Rydberg blockade on a 16-site patch of the triangular lattice, at detuning Δ = 2

16 atoms sit on a triangular grid of spacing 1 (dots are empty):
   .   .   1   .
 2   3   4   5   6
   7   8   9  10
11  12  13  14  15
   .   .  16   .
A radius of 1.3 blockades 31 pairs. No such pair may be doubly excited. In units of half the Rabi frequency, H = −Σ σˣᵢ − Δk on the allowed configurations, where k counts excited atoms and Δ = 2. Bound the lowest energy E₀.

Bounds, including those on Hψ/ψ, ⟨k⟩ and the cliques' levels, are rounded outwards (lower ones down, upper ones up). Widths come from the printed bounds.

Keeping the blockade only inside the cliques {1}, {2,3,7}, {4,8,9}, {5,6,10}, {11,12}, {13,14,16}, {15} enlarges the space, which can only lower the energy. Each clique is then a superatom whose drive grows as √size, with lowest level −(2 + √(4 + 4×3))/2 = −3, −(2 + √(4 + 4×2))/2 > −2.733 and −(2 + √(4 + 4×1))/2 > −2.415, so E₀ ≥ −4×3 − 2.733 − 2×2.415 = −19.563.

Off-diagonal elements are ≤ 0, so E₀ ≥ min Hψ/ψ for any ψ > 0 (Barta). The N(k) configurations with k excitations leave at most F(k) atoms free to be excited. Take ψ = 1.15ᵏ. Then Hψ/ψ (last column) is lowest for an excited set that leaves the most free:
k | N | such a set | its free atoms | F | −k/1.15 − 2k − 1.15F ≥
0 | 1 | {} | {1…16} | 16 | −18.4
1 | 16 | {1} | {2,3,6…16} | 13 | −17.82
2 | 89 | {1,6} | {2,3,7,8,9,11…16} | 11 | −18.39
3 | 218 | {1,6,15} | {2,3,7,8,9,11,12,13,16} | 9 | −18.96
4 | 251 | {1,6,15,16} | {2,3,7,8,9,11,12} | 7 | −19.53
5 | 140 | {1,6,9,15,16} | {2,3,7,11,12} | 5 | −20.1
6 | 39 | {1,2,6,9,15,16} | {11,12} | 2 | −19.52
7 | 5 | {1,2,6,8,11,15,16} | {} | 0 | −20.09
So this ψ gives E₀ ≥ −20.10. From above, ψ = 2.6ᵏ weights the rows by N×6.76ᵏ, mostly k = 4 (5.5%), k = 5 (20.8%), k = 6 (39.1%) and k = 7 (33.9%). The unrounded weights give ⟨k⟩ ≥ 5.9981, so E₀ ≤ −(2 + 2/2.6)⟨k⟩ ≤ −16.61.

Now let ψ be any function of k. Barta gives E₀ ≥ −19.74 if every ratio r(k) = ψ(k+1)/ψ(k) has F(k)r(k) ≤ 19.74 − 2k − k/r(k−1). Rounding each down:
  r(0) = 19.74/16 → 1.2337
  r(1) = (19.74 − 2 − 1/1.2337)/13 → 1.3022
  r(2) = (19.74 − 4 − 2/1.3022)/11 → 1.2912
  r(3) = (19.74 − 6 − 3/1.2912)/9 → 1.2685
  r(4) = (19.74 − 8 − 4/1.2685)/7 → 1.2266
  r(5) = (19.74 − 10 − 5/1.2266)/5 → 1.1327
  r(6) = (19.74 − 12 − 6/1.1327)/2 → 1.2214
and finally 19.74 − 14 − 7/1.2214 ≈ 0.0089 ≥ 0. This is a tridiagonal eigenproblem with squared off-diagonals (k+1)F(k) = 16, 26, 33, 36, 35, 30, 14. Rayleigh's upper bound replaces F(k) by its mean (k+1)N(k+1)/N(k), giving 16, 2²×89/16 ≈ 22.3, 3²×218/89 ≈ 22.0, 4²×251/218 ≈ 18.4, 5²×140/251 ≈ 13.9, 6²×39/140 ≈ 10.0, 7²×5/39 ≈ 6.28.

Or each excited atom brings its own factor:
atoms | neighbours | factor | true occupation ≈
1, 16 | 1: {4,5} | 1.97 | 0.85
2, 11 | 2: {3,7} | 1.33 | 0.49
6, 15 | 6: {5,10} | 2.01 | 0.85
3, 12 | 3: {2,4,7,8} | 1.3 | 0.29
4, 13 | 4: {1,3,5,8,9} | 0.53 | 0.002
5, 14 | 5: {1,4,6,9,10} | 0.33 | 0.0004
7 | 7: {2,3,8,11,12} | 0.29 | 0.004
10 | 10: {5,6,9,14,15} | 0.33 | 0.0004
8 | 8: {3,4,7,9,12,13} | 1.33 | 0.08
9 | 9: {4,5,8,10,13,14} | 1.39 | 0.73
Of the 759 configurations, none is worse than the first of these three:
  {2,5,8,11,14} excited, none free: −10 − 3/1.33 − 2/0.33 ≥ −18.317
  {2,4,10,11,13} excited, none free: −10 − 2/1.33 − 2/0.53 − 1/0.33 ≥ −18.308
  {1,2,8,10,11,16} excited, none free: −12 − 2/1.97 − 3/1.33 − 1/0.33 ≥ −18.302
So E₀ ≥ −18.317, against −20.10 with one factor.

Barta's and Rayleigh's bounds, each optimized separately, with parameters counted after symmetry and widths relative to the 3.6293 that driving provably gains below −14:
  ψ(k), from the two tridiagonal eigenvalues (7 parameters): [−19.7386, −16.6283], 86%
  a factor per excited atom (10 parameters): [−18.2710, −17.6085], 18%
  × a function of k (16 parameters): [−18.0758, −17.6090], 13%
  × a factor per free atom (23 parameters, 0.2 s): [−17.7573, −17.6267], 3.6%
  × pair factors at distance 2 in the blockade graph (47 parameters, 0.3 s): [−17.6859, −17.6278], 1.6%
  eigenvector (all 759 configurations): [−17.6294, −17.6293]

Elsewhere ψ(k) gives [−3.48, −3.23] at Δ = −4, [−10.56, −8.07] at Δ = 0 and [−140.71, −140.31] at Δ = 20. For large Δ the ends approach −7Δ − 14/Δ and −7Δ − 6.28/Δ.